A contact force in a quadratic-plus-cubic potential

(a) A particle on the line has H = −d²/dx² + 3δ(x) + V with V = 9|x|³ + x²/4 (ħ²/2m = 1). Enclose its lowest energy E₀.
(b) As in (a), with V = 9|x|³ + 4x².

Bounds are rounded outwards (lower ones down, upper ones up). Gaps and percentages come from the rounded numbers as printed.

(a) The ground state is even, so work on x > 0. The energy is ∫(ψ′² + Vψ²) + (3/2)ψ(0)². Completing the square with any W gives ∫((ψ′ + Wψ)² + Uψ²), with U = V + W′ − W², plus a boundary term. The boundary term is (W(0) + 3/2)ψ(0)², so W(0) = −3/2 gives E₀ ≥ inf U.

With W = ax − 3/2, inf U is largest near a = 4.80. For W = 9x/2 − 3/2, U = 9x³ + x²/4 + 9/2 − (81x²/4 − 27x/2 + 9/4), and
  U − 9/4 = 9x³ − 20x² + 27x/2 = 9x(x − 10/9)² + 43x/18 ≥ 0
so E₀ ≥ 9/4 = 2.25.

With W = ax/(x + 2) − 3/2, inf U is largest near a = 12.1. For W = 12x/(x + 2) − 3/2, U = 9x³ + x²/4 + 24/(x + 2)² − 9(7x − 2)²/(4(x + 2)²), and
  (x + 2)²(U − 15/4) = 9x⁵ + 145x⁴/4 + 37x³ − 113x² + 48x = x(x − 2/3)²(9x² + 193x/4 + 280/3) + 4x(x − 5/4)² + 29x/108 ≥ 0
so E₀ ≥ 15/4 = 3.75.

Upper bound. In this form of the energy a trial state needs no condition at 0. Take ψ = (1 + 6x)φ with φ = e^(−3x), so that ψ′/φ = 3 − 18x. Averaging over the normalized φ², ⟨xⁿ⁺¹⟩/⟨xⁿ⟩ = (n + 1)/6, so ⟨x⟩ = 1/6, ⟨x²⟩ = 1/18, ⟨x³⟩ = 1/36, ⟨x⁴⟩ = 1/54 and ⟨x⁵⟩ = 5/324. Then
  norm = ⟨36x² + 12x + 1⟩ = 2 + 2 + 1 = 5
  kinetic = ⟨324x² − 108x + 9⟩ = 18 − 18 + 9 = 9
  potential = ⟨324x⁵ + 117x⁴ + 12x³ + x²/4⟩ = 5 + 13/6 + 1/3 + 1/72 = 541/72
Also ψ(0)²/∫φ² = 6, so E₀ ≤ (9 + 541/72 + 9)/5 = 1837/360 < 5.11.

Take ψ = (1 + 5x + 20x²)φ with φ = e^(−4x), so that ψ′/φ = −80x² + 20x + 1. Averaging over the normalized φ², ⟨xⁿ⁺¹⟩/⟨xⁿ⟩ = (n + 1)/8, so ⟨x⟩ = 1/8, ⟨x²⟩ = 1/32, ⟨x³⟩ = 3/256, ⟨x⁴⟩ = 3/512, ⟨x⁵⟩ = 15/4096, ⟨x⁶⟩ = 45/16384 and ⟨x⁷⟩ = 315/131072. Then
  norm = ⟨400x⁴ + 200x³ + 65x² + 10x + 1⟩ = 75/32 + 75/32 + 65/32 + 5/4 + 1 = 287/32
  kinetic = ⟨6400x⁴ − 3200x³ + 240x² + 40x + 1⟩ = 75/2 − 75/2 + 15/2 + 5 + 1 = 27/2
  potential = ⟨3600x⁷ + 1900x⁶ + 635x⁵ + 425x⁴/4 + 23x³/2 + x²/4⟩ = 70875/8192 + 21375/4096 + 9525/4096 + 1275/2048 + 69/512 + 1/128 = 138943/8192
Also ψ(0)²/∫φ² = 8, so E₀ ≤ (27/2 + 138943/8192 + 12)/(287/32) < 4.74.

So 3.75 ≤ E₀ ≤ 4.74, a gap of 22% of the zero-point energy. Numerically (uncertified) E₀ ≈ 4.561. On the same scale the lower bounds 2.25 and 3.75 miss it by 51% and 18%, and the upper bounds 5.11 and 4.74 by 12% and 3.9%.

(b) The boundary term is (W(0) + 3/2)ψ(0)², so W(0) = −3/2 gives E₀ ≥ inf U.

With W = ax − 3/2, inf U is largest near a = 5.28. For W = 5x − 3/2, U = 9x³ + 4x² + 5 − (25x² − 15x + 9/4), and
  U − 11/4 = 9x³ − 21x² + 15x = 9x(x − 7/6)² + 11x/4 ≥ 0
so E₀ ≥ 11/4 = 2.75.

With W = ax/(x + 2) − 3/2, inf U is largest near a = 13.7. For W = 27x/(2(x + 2)) − 3/2, U = 9x³ + 4x² + 27/(x + 2)² − 9(4x − 1)²/(x + 2)², and
  (x + 2)²(U − 9/2) = 9x⁵ + 40x⁴ + 52x³ − 265x²/2 + 54x = x(x − 2/3)²(9x² + 52x + 352/3) + 5x²/6 + 50x/27 ≥ 0
so E₀ ≥ 9/2 = 4.5.

Upper bound. Take ψ = (1 + 6x)φ with φ = e^(−3x), so that ψ′/φ = 3 − 18x. Averaging over the normalized φ², ⟨xⁿ⁺¹⟩/⟨xⁿ⟩ = (n + 1)/6, so ⟨x⟩ = 1/6, ⟨x²⟩ = 1/18, ⟨x³⟩ = 1/36, ⟨x⁴⟩ = 1/54 and ⟨x⁵⟩ = 5/324. Then
  norm = ⟨36x² + 12x + 1⟩ = 2 + 2 + 1 = 5
  kinetic = ⟨324x² − 108x + 9⟩ = 18 − 18 + 9 = 9
  potential = ⟨324x⁵ + 252x⁴ + 57x³ + 4x²⟩ = 5 + 14/3 + 19/12 + 2/9 = 413/36
Also ψ(0)²/∫φ² = 6, so E₀ ≤ (9 + 413/36 + 9)/5 = 1061/180 < 5.90.

Take ψ = (1 + 11x/2 + 45x²/2)φ with φ = e^(−9x/2), so that ψ′/φ = −405x²/4 + 81x/4 + 1. Averaging over the normalized φ², ⟨xⁿ⁺¹⟩/⟨xⁿ⟩ = (n + 1)/9, so ⟨x⟩ = 1/9, ⟨x²⟩ = 2/81, ⟨x³⟩ = 2/243, ⟨x⁴⟩ = 8/2187, ⟨x⁵⟩ = 40/19683, ⟨x⁶⟩ = 80/59049 and ⟨x⁷⟩ = 560/531441. Then
  norm = ⟨2025x⁴/4 + 495x³/2 + 301x²/4 + 11x + 1⟩ = 50/27 + 55/27 + 301/162 + 11/9 + 1 = 1291/162
  kinetic = ⟨164025x⁴/16 − 32805x³/8 + 3321x²/16 + 81x/2 + 1⟩ = 75/2 − 135/4 + 41/8 + 9/2 + 1 = 115/8
  potential = ⟨18225x⁷/4 + 8505x⁶/2 + 6669x⁵/4 + 400x⁴ + 53x³ + 4x²⟩ = 3500/729 + 1400/243 + 2470/729 + 3200/2187 + 106/243 + 8/81 = 34880/2187
Also ψ(0)²/∫φ² = 9, so E₀ ≤ (115/8 + 34880/2187 + 27/2)/(1291/162) < 5.50.

So 4.50 ≤ E₀ ≤ 5.50, a gap of 19% of the zero-point energy. Numerically (uncertified) E₀ ≈ 5.379. On the same scale the lower bounds 2.75 and 4.50 miss it by 49% and 16%, and the upper bounds 5.90 and 5.50 by 9.7% and 2.2%.